A sum of squares for a multi-spin Ising model in a transverse field on a hexagon

Each site has a spin ½ with Pauli matrices X, Y, Z, and a string is a product of these. Enclose the lowest eigenvalue E₀ of
  (a) H = −2Z₁Z₂Z₆ − 2Z₁Z₂Z₃ − 2Z₁Z₅Z₆ − 2Z₃Z₄Z₅ − 2Z₂Z₃Z₄ − 2Z₄Z₅Z₆ − X₁ − X₂ − X₃ − X₄ − X₅ − X₆
  (b) H = 4Z₁Z₂Z₆ + 4Z₁Z₂Z₃ + 4Z₁Z₅Z₆ + 3Z₃Z₄Z₅ + 3Z₂Z₃Z₄ + 4Z₄Z₅Z₆ − 5X₁ − 4X₂ − 4X₃ − 4X₄ − 4X₅ − 5X₆

Bounds are rounded outwards (lower ones down, upper ones up). Unless stated otherwise, percentages come from the rounded numbers as printed.

(a) Giving each term its own lowest eigenvalue, E₀ ≥ −18. The aim is to write the energy as a constant plus squares A†A, whose means cannot be negative. H is unchanged by the site permutations (1 2 3 4 5 6) and (1 3)(4 6). Average the ground state over the group that these generate, and write ≃ between operators that then have equal means. Then H ≃ −12Z₁Z₂Z₃ − 6X₁. In A†A, two strings with real coefficients leave a cross term only if they commute, and a relative factor i reverses that. Take
  A₁ = 2 − 4Z₃Z₄Z₅ + iZ₂Z₃Y₄ + 2iZ₃Z₄Y₅ − iZ₄Y₅Z₆ + 2Z₃Z₆
    A₁†A₁ = 30 − 16Z₃Z₄Z₅ + 4Z₃Z₆ − 8Z₂X₄Z₅ − 16X₅ + 8Z₃X₅Z₆ − 16Z₄Z₅Z₆ ≃ 30 − 32Z₁Z₂Z₃ + 4Z₁Z₄ − 16X₁
Let W = 3A₁†A₁, and compare it with the energy term by term:
operator | coefficient in W | in 8H
Z₁Z₂Z₃ | 3·(−32) = −96 | −96
X₁ | 3·(−16) = −48 | −48
Z₁Z₄ | 3·4 = 12 | 0
1 | 3·30 = 90 | 0
So 8H ≃ W − 90 − 12Z₁Z₄. As ⟨W⟩ ≥ 0 and no string's mean exceeds 1 in size, E₀ ≥ (−90 − 12)/8 = −51/4 = −12.75.

For an upper bound, take these blocks side by side (unnormalized, with Z = 1 on ↑):
  |↑↑⟩ + 7|↑↓⟩ + |↓↓⟩ on sites 1 and 2, with ⟨X₁⟩ = ⟨X₂⟩ = 14/51, ⟨Z₁⟩ = 49/51, ⟨Z₂⟩ = −49/51, ⟨Z₁Z₂⟩ = −47/51
  |↑↑⟩ + 7|↓↑⟩ + |↓↓⟩ on sites 3 and 4, with ⟨X₃⟩ = ⟨X₄⟩ = 14/51, ⟨Z₃⟩ = −49/51, ⟨Z₄⟩ = 49/51, ⟨Z₃Z₄⟩ = −47/51
  |↑↓⟩ + |↓↑⟩ + 7|↓↓⟩ on sites 5 and 6, with ⟨X₅⟩ = ⟨X₆⟩ = 14/51, ⟨Z₅⟩ = ⟨Z₆⟩ = −49/51, ⟨Z₅Z₆⟩ = 47/51
A term's mean is the product of its parts' means in the blocks. This gives ⟨H⟩ = −2·(−47/51)·(−49/51) − 2·(−47/51)·(−49/51) − 2·(49/51)·(47/51) − 2·(−47/51)·(−49/51) − 2·(−49/51)·(−47/51) − 2·(49/51)·(47/51) − 14/51 − 14/51 − 14/51 − 14/51 − 14/51 − 14/51 ≤ −12.2722.

Hence −12.75 ≤ E₀ ≤ −12.2722, a gap of 3.9% of the trial energy's depth below the spectrum's mean (at 0). Numerically (uncertified) E₀ ≈ −12.5574, so the upper bound has 60% of the slack.

(b) Term by term, E₀ ≥ −48. H is unchanged by the site permutation (1 6)(2 5)(3 4). Average the ground state over the group that this generates, and write ≃ between operators that then have equal means. Then H ≃ 8Z₁Z₂Z₆ + 8Z₁Z₂Z₃ + 6Z₂Z₃Z₄ − 10X₁ − 8X₂ − 8X₃. Take
  A₁ = 10 + 3Z₁Z₂Z₃ + 2Z₃Z₄Z₅ + 2Z₂Z₃Z₄ − 7X₃ − 2iZ₁Y₂Z₆ − 2Z₂Z₃Z₅Z₆
    A₁†A₁ = 174 + 60Z₁Z₂Z₃ + 40Z₃Z₄Z₅ + 40Z₂Z₃Z₄ − 140X₃ − 40Z₂Z₃Z₅Z₆ + 12Z₁Z₂Z₄Z₅ + 12Z₁Z₄ − 12X₂Z₃Z₆ − 12Z₁Z₅Z₆ + 8Z₂Z₅ − 8Z₂Z₄Z₆ − 8Z₁X₂Z₃Z₄Z₆ − 8Z₄Z₅Z₆ + 8Z₁X₂Z₃Z₅ ≃ 174 + 52Z₁Z₂Z₃ + 80Z₂Z₃Z₄ − 140X₃ − 28Z₁Z₂Z₄Z₅ + 12Z₁Z₄ − 12Z₁Z₄X₅ − 12Z₁Z₂Z₆ + 8Z₂Z₅ − 8Z₁Z₃Z₅ − 8Z₁X₂Z₃Z₄Z₆ + 8Z₁X₂Z₃Z₅
  A₂ = 2 + Z₁Z₂Z₆ + 10Z₁Z₅Z₆ − 2Z₄Z₅Z₆ + iY₁Z₂Z₆ − 9iY₁Z₅Z₆ + 4Z₂Z₅ + Z₃Z₆ + 2Z₂Z₃Z₅Z₆
    A₂†A₂ = 212 + 84Z₁Z₂Z₆ + 48Z₁Z₅Z₆ − 8Z₄Z₅Z₆ + 22Z₂Z₅ + 20Z₃Z₆ + 16Z₂Z₃Z₅Z₆ − 4Z₁Z₂Z₄Z₅ − 178X₁ + 2X₁Z₂Z₅ + 42Z₁Z₂Z₃ + 24Z₁Z₃Z₅ − 40Z₁Z₄ − 16Z₂Z₄Z₆ − 4Z₃Z₄Z₅ − 8Z₂Z₃Z₄ ≃ 212 + 132Z₁Z₂Z₆ + 34Z₁Z₂Z₃ + 22Z₂Z₅ − 20Z₁Z₄ + 12Z₁Z₂Z₄Z₅ − 178X₁ + 2X₁Z₂Z₅ + 8Z₁Z₃Z₅ − 12Z₂Z₃Z₄
  A₃ = 8 + 2Z₁Z₅Z₆ − 9X₅ + 2iZ₃Z₄Y₅ + 3iZ₄Y₅Z₆ − 2Z₂Z₅ + Z₂Z₃Z₅Z₆
    A₃†A₃ = 167 + 32Z₁Z₅Z₆ − 144X₅ − 32Z₂Z₅ + 16Z₂Z₃Z₅Z₆ + 8Z₁Z₃Z₄X₅Z₆ + 12Z₁Z₄X₅ − 8Z₁Z₂Z₆ + 4Z₁Z₂Z₃ + 36Z₃Z₄Z₅ + 54Z₄Z₅Z₆ + 8Z₃Z₆ − 2Z₂Z₃Z₄X₅ − 8Z₂Z₄X₅Z₆ ≃ 167 + 24Z₁Z₂Z₆ − 144X₂ − 32Z₂Z₅ + 16Z₁Z₂Z₄Z₅ + 8Z₁X₂Z₃Z₄Z₆ + 12Z₁Z₄X₅ + 58Z₁Z₂Z₃ + 36Z₂Z₃Z₄ + 8Z₁Z₄ − 2Z₂Z₃Z₄X₅ − 8Z₁X₂Z₃Z₅
Let W = A₁†A₁ + A₂†A₂ + A₃†A₃:
operator | in W | in 18H
Z₁Z₂Z₆ | −12 + 132 + 24 = 144 | 144
Z₁Z₂Z₃ | 52 + 34 + 58 = 144 | 144
Z₂Z₃Z₄ | 80 − 12 + 36 = 104 | 108
X₁ | −178 | −180
X₂ | −144 | −144
X₃ | −140 | −144
Z₁Z₂Z₄Z₅ | −28 + 12 + 16 = 0 | 0
Z₁Z₄ | 12 − 20 + 8 = 0 | 0
Z₁Z₄X₅ | −12 + 12 = 0 | 0
Z₂Z₅ | 8 + 22 − 32 = −2 | 0
Z₁Z₃Z₅ | −8 + 8 = 0 | 0
Z₁X₂Z₃Z₄Z₆ | −8 + 8 = 0 | 0
Z₁X₂Z₃Z₅ | 8 − 8 = 0 | 0
X₁Z₂Z₅ | 2 | 0
Z₂Z₃Z₄X₅ | −2 | 0
1 | 174 + 212 + 167 = 553 | 0
So 18H ≃ W − 553 + 4Z₂Z₃Z₄ − 2X₁ − 4X₃ + 2Z₂Z₅ − 2X₁Z₂Z₅ + 2Z₂Z₃Z₄X₅. Thus E₀ ≥ (−553 − 4 − 2 − 4 − 2 − 2 − 2)/18 = −569/18 ≥ −31.6112.

For an upper bound, start from the state with X₁ = X₂ = X₃ = X₄ = X₅ = X₆ = 1. With c = cos θ and s = sin θ, U = exp(iθG/2) has U†PU = cP + i·sPG if P anticommutes with G. Apply U in turn for
  G = Z₄Y₅Z₆, c₁ = 24/25, s₁ = −7/25
  G = Z₁Z₂Y₃, c₂ = 24/25, s₂ = −7/25
  G = Z₁Z₅Y₆, c₃ = 24/25, s₃ = −7/25
  G = Z₁Y₂Z₆, c₄ = 24/25, s₄ = −7/25
Only products of the fixed strings have nonzero means in the starting state, so ⟨Z₁Z₂Z₆⟩ = c₂s₄ = −168/625, ⟨Z₁Z₂Z₃⟩ = s₂c₄ = −168/625, ⟨Z₁Z₅Z₆⟩ = c₁s₃ = −168/625, ⟨Z₃Z₄Z₅⟩ = ⟨Z₂Z₃Z₄⟩ = 0, ⟨Z₄Z₅Z₆⟩ = s₁c₃ = −168/625, ⟨X₁⟩ = c₂c₃c₄ = 13824/15625, ⟨X₂⟩ = c₂c₄ = 576/625, ⟨X₃⟩ = c₂ = 24/25, ⟨X₄⟩ = c₁ = 24/25, ⟨X₅⟩ = c₁c₃ = 576/625, ⟨X₆⟩ = c₁c₃c₄ = 13824/15625. This gives ⟨H⟩ = 4·(−168/625) + 4·(−168/625) + 4·(−168/625) + 4·(−168/625) − 5·(13824/15625) − 4·(576/625) − 4·(24/25) − 4·(24/25) − 4·(576/625) − 5·(13824/15625) ≤ −28.2009.

Hence −31.6112 ≤ E₀ ≤ −28.2009, a gap of 12% of the trial energy's depth below the spectrum's mean (at 0). Numerically E₀ ≈ −30.2188, so the upper bound has 59% of the slack. Of the unrounded lower bound's slack in the ground state, in shares rounded to add up, the squares in turn hold 28%, 26%, 8%, and the leftover terms 38%.